A ground-state bootstrap for a spin-½ chain with XIX, ZZZ and YY terms

Each site n ∈ ℤ has a spin ½, with Pauli matrices Xₙ, Yₙ, Zₙ, and

H = Σₙ [−XₙXₙ₊₂ − ZₙZₙ₊₁Zₙ₊₂ − YₙYₙ₊₁].

Without a trial state, bound ⟨ZₙZₙ₊₂⟩ and the energy per site, e, in every translation-invariant ground state.

Bounds are rounded outwards (lower ones down, upper ones up). Widths and percentages come from the printed bounds.

A ground state is stationary and no local operator A can lower its energy, so ⟨[H, A]⟩ = 0 and ⟨A†[H, A]⟩ ≥ 0. Here

[H, Xₙ] = 2i(Yₙ₋₁Zₙ + ZₙYₙ₊₁ − Zₙ₋₂Zₙ₋₁Yₙ − Zₙ₋₁YₙZₙ₊₁ − YₙZₙ₊₁Zₙ₊₂),
[H, Yₙ] = 2i(−Xₙ₋₂Zₙ − ZₙXₙ₊₂ + Zₙ₋₂Zₙ₋₁Xₙ + Zₙ₋₁XₙZₙ₊₁ + XₙZₙ₊₁Zₙ₊₂),
[H, Zₙ] = 2i(−Yₙ₋₁Xₙ − XₙYₙ₊₁ + Xₙ₋₂Yₙ + YₙXₙ₊₂).

A semidefinite program over locally translation-invariant density matrices on four spins gives only ⟨ZₙZₙ₊₂⟩ ≥ −1. Each line adds one equation, or the real part of one inequality, rescaled and with its strings translated to the origin. It was picked for its gain and brevity, from up to 12 violated ones tried at that step. Its value at the previous optimum and the program's new bound follow.
- A = 2X₁X₂ + iX₁Y₂ + iY₁X₂: ⟨X₁X₂ − 6Y₁Y₂ + 4Z₁Z₂ − 2X₁X₃ + 2Y₁Y₂Z₃ + 2Z₁Y₂Y₃ − 6Z₁Z₂Z₃ − Z₁Z₂Z₄ − Z₁Z₃Z₄ + 4Z₁Z₂Z₃Z₄⟩ ≤ 0 (was 4.00), and now ⟨ZₙZₙ₊₂⟩ ≥ −0.943.
- A = 2X₁X₂ + Z₁Z₂: ⟨5Y₁Y₂ + 2X₁X₃ − 4Y₁Y₃ + 4Z₁Z₂Z₃⟩ ≥ 0 (was −0.61), and now ⟨ZₙZₙ₊₂⟩ ≥ −0.917.
- A = 2X₁ − iZ₁Y₂: ⟨10Y₁Y₂ + 4X₁X₃ − 4Y₁Y₃ + 4X₁X₂Z₃ + 4Z₁X₂X₃ + 15Z₁Z₂Z₃⟩ ≥ 4 (was 3.54), and now ⟨ZₙZₙ₊₂⟩ ≥ −0.909.
- A = X₁Y₂: ⟨Z₁ − X₁X₂Z₃ + Y₁Z₂Y₃ − X₁Z₂X₄ + X₁X₂Z₃Z₄ − Z₁Z₂Y₃Y₄⟩ = 0 (was −0.33), and now ⟨ZₙZₙ₊₂⟩ ≥ −0.893.

Starting afresh from e ≤ 1.706:
- A = X₁ − 2iZ₁Y₂: ⟨10Y₁Y₂ + 16X₁X₃ − 4Y₁Y₃ + 4X₁X₂Z₃ + 4Z₁X₂X₃ + 15Z₁Z₂Z₃⟩ ≥ 4 (was −28.41), and now e ≤ 0.176.
- A = Z₁ + iX₁Y₂: ⟨2Y₁Y₂ + 2X₁X₃ − Y₁Y₃ + Z₁Z₂Z₃⟩ ≥ 1 (was −1.02), and now e ≤ 0.046.
- A = 3X₁ − X₁Z₂: ⟨10Y₁Y₂ − 3Z₁Z₂ + X₁X₃ − 3Z₁Z₃ − 3Y₁Y₂Z₃ + 15Z₁Z₂Z₃ − 3Z₁Z₂Z₃Z₄⟩ ≥ 0 (was −10.02), and now e ≤ 0.017.
The short conditions tried left ⟨ZₙZₙ₊₂⟩ ≤ 1 almost or wholly unchanged.

The state may be averaged over complex conjugation and over the Pauli strings that commute with H, which settles many equations. With the remaining ones that fit the window (for single strings A within it), and the inequalities of all A on k adjacent spins, the bounds are as follows. Widths are those of e, relative to the estimate |e| ≈ 1.43214 from the trial state below.

spins | k | equations | ⟨ZₙZₙ₊₂⟩ | e | width / |e| | time
3 | 1 | 0 | −0.975 to 1 | −2.334 to 0.001 | 163% | 0.06 s
4 | 2 | 2 | −0.744 to 1 | −1.657 to −0.333 | 92% | 0.1 s
5 | 3 | 10 | −0.482 to 0.685 | −1.605 to −0.734 | 61% | 0.6 s
6 | 3 | 44 | −0.404 to 0.571 | −1.601 to −0.737 | 60% | 7 s

A matrix-product state of bond dimension 32 has ⟨ZₙZₙ₊₂⟩ = 0.1194 and proves e ≤ −1.43214. On six spins:

conditions | ⟨ZₙZₙ₊₂⟩
equations only | −0.808 to 0.787
equations, k = 1 | −0.705 to 0.774
equations, k = 2 | −0.537 to 0.717
equations, k = 3 | −0.404 to 0.571
e ≤ −1.43214 only | −0.403 to 0.627
equations, k = 3, e ≤ −1.43214 | −0.279 to 0.295

On six spins positivity alone gives e ≥ −1.601, and commutators add nothing to these digits. Without a trial state, the best bounds are −0.404 ≤ ⟨ZₙZₙ₊₂⟩ ≤ 0.571 and −1.601 ≤ e ≤ −0.737. They come from the first table's row for six spins. The programs' certificates are not printed.